Three proposed lower bounds for Pa³⁷⁺

In atomic units and in the continuum, 54 electrons around a fixed charge 91 have H = Σ (pᵢ²/2 − 91/rᵢ) + Σ 1/rᵢⱼ, with 1431 pairs. E is the lowest energy.
Test these claims.
(a) The shells hold 2, 8, 18, 26. Each electron is screened by those in lower shells and by half of the others in its own, so E ≥ −2·90.5²/2 − 8·85.5²/8 − 18·72.5²/18 − 26·50.5²/32.
(b) The repulsion is at least the Hartree energy, and so at least its tangent at a cloud with potential 54(1/r − 11/(e^(11r) − 1)), whose self-energy is below 54²·11/7. The screened levels sum to at least −21027, so E ≥ −21027 − 54²·11/7.
(c) Bazley's projection gives a pair a repulsion of at least 208/5, from ⟨r₁₂⟩ = 5/208. With 1431 pairs added to the bare shells, E ≥ −(8281/2)·(2 + 8/4 + 18/9 + 26/16) + 1431·208/5.

Final and intermediate bounds are rounded outwards (lower ones down, upper ones up) unless marked otherwise, with their coefficients rounded in the safe direction. The gap comes from the printed bounds.

1. A trial state. For this bound, take the filling 1s² 2p⁶ 2s² 3d¹⁰ 3s² 3p⁶ 4f¹⁴ 4s² 4p⁶ 4d⁴, which needn't be the atom's own. Average over determinants and drop exchange. By Newton's theorem each pair repels by at most ⟨1/r⟩ of its later member, so each subshell sees a point charge Z* and can be hydrogenic. Within a nodeless one there is a further factor 1 − C(4n, 2n)/16ⁿ, at most 5/8 for 1s, 0.73 for 2p, 0.78 for 3d and 0.81 for 4f. Some combination of hydrogenic 3d and 4d is orthogonal to the 3d already chosen, and serves as 4d with energy at most −Z*²/32; likewise for 2s, 3s, 3p, 4s and 4p.
1s²: Z* = 91 − 5/16 = 90.6875, energy −2·90.6875²/2 ≤ −8224
2p⁶: Z* = 91 − 2 − 2.5·0.73 = 87.175, energy −6·87.175²/8 ≤ −5699
2s²: Z* = 91 − 8 − 0.5 = 82.5, energy −2·82.5²/8 ≤ −1701
3d¹⁰: Z* = 91 − 10 − 4.5·0.78 = 77.49, energy −10·77.49²/18 ≤ −3335
3s²: Z* = 91 − 20 − 0.5 = 70.5, energy −2·70.5²/18 ≤ −552
3p⁶: Z* = 91 − 22 − 2.5 = 66.5, energy −6·66.5²/18 ≤ −1474
4f¹⁴: Z* = 91 − 28 − 6.5·0.81 = 57.735, energy −14·57.735²/32 ≤ −1458
4s²: Z* = 91 − 42 − 0.5 = 48.5, energy −2·48.5²/32 ≤ −147
4p⁶: Z* = 91 − 44 − 2.5 = 44.5, energy −6·44.5²/32 ≤ −371
4d⁴: Z* = 91 − 50 − 1.5 = 39.5, energy −4·39.5²/32 ≤ −195
The sum is −23156, and rounding up, E ≤ −23150.

2. A bound that holds. The bare shells give −(8281/2)·(2 + 8/4 + 18/9 + 26/16) ≥ −31580. Let v = δ/(e^(δr) − 1). Lowering the centrifugal 1/r² to v² + δv makes −91v solvable (Eckart), with levels −(91/n − nδ/2)²/2 for all ℓ < n. Once n²δ ≥ 182 a level counts as 0, which is higher. Their filled sum is at least
S = −(91 − δ/2)² − 4(91/2 − δ)² − 9(91/3 − 3δ/2)² − 13(91/4 − 2δ)² = −505141/16 + 2457δ − 153δ²/2.
A cloud with potential Q(1/r − v) turns p²/2 − 91/r into Q/91 of the screened operator plus 1 − Q/91 of the bare one, and each is filled separately. The kernel (1 − e^(−μr))/r < 1/r is positive definite, and completing its square about a potential u(r)/r with u(0) = 0 gives Σ 1/rᵢⱼ ≥ Σ u(rᵢ)/rᵢ − ½∫(u′² + u″²/μ²)dr − 27μ. For u = Q(1 − rv) the integral term is Q²(δ + δ³/(5μ²))(15 − π²)/36, and (15 − π²)/36 < 1/7. The rows show the best Q from a scan of integers, and one other.
Q = 54, μ = 1.8δ: E ≥ (54/91)S − (37/91)·31580 − (2916/7 + 2916/(35·1.8²) + 54·1.8/2)δ ≥ −31580 + 967.1δ − 45.40δ², at least −26440 for δ = 11.
Q = 62, μ = 2δ: E ≥ (62/91)S − (29/91)·31580 − (3844/7 + 3844/(35·2²) + 54·2/2)δ ≥ −31580 + 1043δ − 52.13δ², at least −26370 for δ = 10.

3. The claims.
(a) comes to −22830 (rounded down), and is false: the trial state lies at least 320 below it. Newton's theorem makes that the most screening, not the least, so the number is an upper bound.
(b) comes to about −25610, which the bounds here don't decide. The argument fails. The Hartree energy counts 54²/2 pairs where there are 1431, and knows nothing of exchange or correlation. Step 2 pays for that through μ.
(c) comes to 27950 (rounded down), and is false: the trial state lies at least 51100 below it. The projection only counts pairs with both electrons in 1s, and at most one of the 1431 is there.

Result: −26370 ≤ E ≤ −23150. The gap is 13.9% of the trial state's total binding, 23150.